Bounds on the spread of a π₁ hole in isoxazole

Isoxazole, C₃H₃NO, is the planar ring O–N–CH–CH–CH, numbered 1 to 5 in that order. The ring atoms lie on a circle in the yz plane, with z pointing from its centre to O1 and numbers increasing from +z towards +y, and outside bonds are radial. It has O1–N2 = 1.38, N2–C3 = 1.31, C3–C4 = 1.43, C4–C5 = 1.37, C5–O1 = 1.33 and C–H = 1.09 Å. Ĥ is the Coulomb Hamiltonian of 6 π electrons (30 more are frozen) in 5 orbitals: π₁² π₂² π₃² of Hartree–Fock (RHF) in cc-pVDZ, and the 2 virtual π combinations closest to the STO-3G space. Its rounded integrals define a finite-basis problem, not the continuum one. Energies are in eV, with totals counted from E(RHF) = −244.600 Eh. The Fock levels are π₁ −17.99 (57% on O1), π₂ −11.66 (40% on C3), π₃ −9.88 (37% on C4), π₄ 5.74 (32% on C5) and π₅ 8.99 (38% on C4). Percentages are uncertified weights of orbitals on atoms and, below, of vectors in excitations i → a of the RHF determinant (only the largest are listed).

ψ is the lowest of 50 ¹A′ states (in Cs). An electron is suddenly removed from π₁. Bound the probability F(t) that the ion is left less than t above ψ, from k Lanczos steps on the normalized hole state. Their diagonal and off-diagonal elements a_k and b_k are fixed by its first 2k energy moments (ψ comes from an untimed, verified diagonalization). Bounds are rounded outwards. Widths are taken from the printed bounds; other table entries, intermediate steps and diagnostics use unrounded values.

The π₁ spin orbital has occupation 0.9934, and its hole spreads over 75 ²A″ states with mean a₁ = 18.113, against Koopmans' 17.99. The variance, b₁² = 4.285², is 39% π₁ π₂ → π₄, 14% π₂ π₃ → π₄ and 10% π₂² → π₄. By Cantelli, F(10) ≤ 4.285²/(4.285² + 8.113²) ≈ 0.219 and F(34) ≥ 15.887²/(4.285² + 15.887²) ≈ 0.932.

With a₂ = 30.414 and b₂ = 9.365, the orthonormal polynomials at t = 22 are p₁ = 3.887/4.285 = 0.9071 and p₂ = (−8.414×0.9071 − 4.285)/9.365 = −1.2725. So a line at 22 can hold at most 1/(1 + 0.9071² + 1.2725²) ≈ 0.291. It does so when the Lanczos matrix is extended to 3×3 with the diagonal element 22 − 9.365×0.9071/(−1.2725) ≈ 28.7, which gives the rounded weights 0.6871 at 15.8, 0.2905 at 22 and 0.0225 at 39.4. By the Chebyshev–Markov–Stieltjes inequalities, its weight below t, without and with that line, encloses the true one: F(22) is in [0.687, 0.978]. No gap is needed.

The chain goes on with (a, b) = (32.3, 11.9), (45.9, 15.1), …, and 32 steps take 0.7 ms. The table bounds F(t), and its last row the most that any cell of a fine partition of the energy axis can hold:
t | k = 1 | k = 2 | k = 4 | k = 8 | k = 16 | k = 32
10 | [0, 0.219] | [0, 0.056] | [0, 0.007] | [0, 0.002] | [0, 0.001] | [0, 0.001]
14 | [0, 0.521] | [0, 0.293] | [0, 0.150] | [0, 0.088] | [0.001, 0.008] | [0.002, 0.003]
16 | [0, 0.805] | [0, 0.750] | [0.001, 0.732] | [0.049, 0.660] | [0.416, 0.555] | [0.524, 0.525]
18 | [0, 1] | [0.108, 0.957] | [0.343, 0.878] | [0.447, 0.795] | [0.523, 0.673] | [0.619, 0.633]
20 | [0.162, 1] | [0.490, 0.970] | [0.564, 0.950] | [0.595, 0.935] | [0.666, 0.909] | [0.749, 0.793]
22 | [0.451, 1] | [0.687, 0.978] | [0.705, 0.973] | [0.795, 0.955] | [0.874, 0.935] | [0.917, 0.923]
26 | [0.772, 1] | [0.829, 0.993] | [0.888, 0.981] | [0.917, 0.972] | [0.931, 0.964] | [0.952, 0.958]
34 | [0.932, 1] | [0.936, 1] | [0.957, 0.997] | [0.970, 0.989] | [0.977, 0.984] | [0.979, 0.982]
any one line | ≤ 1 | ≤ 0.94 | ≤ 0.76 | ≤ 0.62 | ≤ 0.54 | ≤ 0.53

Diagonalization (uncertified) finds the main lines 0.52 at 15.44 (49% π₁ hole), 0.11 at 17.88 (40% π₃² → π₄), 0.099 at 19.30 (37% π₂ π₃ → π₄) and 0.15 at 20.47 (32% π₂² → π₄). The widest interval left, at t = 20, is 0.47 eV from the line at 20.47. By k = 32, at least 47% of the π₁ hole is provably outside its strongest line.

For each hole, the same bounds on F at a window's two ends bound the weight in it:
hole | occupation | a₁ | b₁ | k | heaviest Ritz line | window | weight in it
π₁ | 0.993 | 18.11 | 4.28 | 32 | 0.523 at 15.44 | 13 to 17 | [0.522, 0.523]
π₂ | 0.974 | 12.24 | 3.42 | 32 | 0.919 at 11.41 | 9 to 13 | [0.925, 0.926]
π₃ | 0.965 | 10.58 | 2.93 | 32 | 0.945 at 9.94 | 8 to 12 | [0.948, 0.949]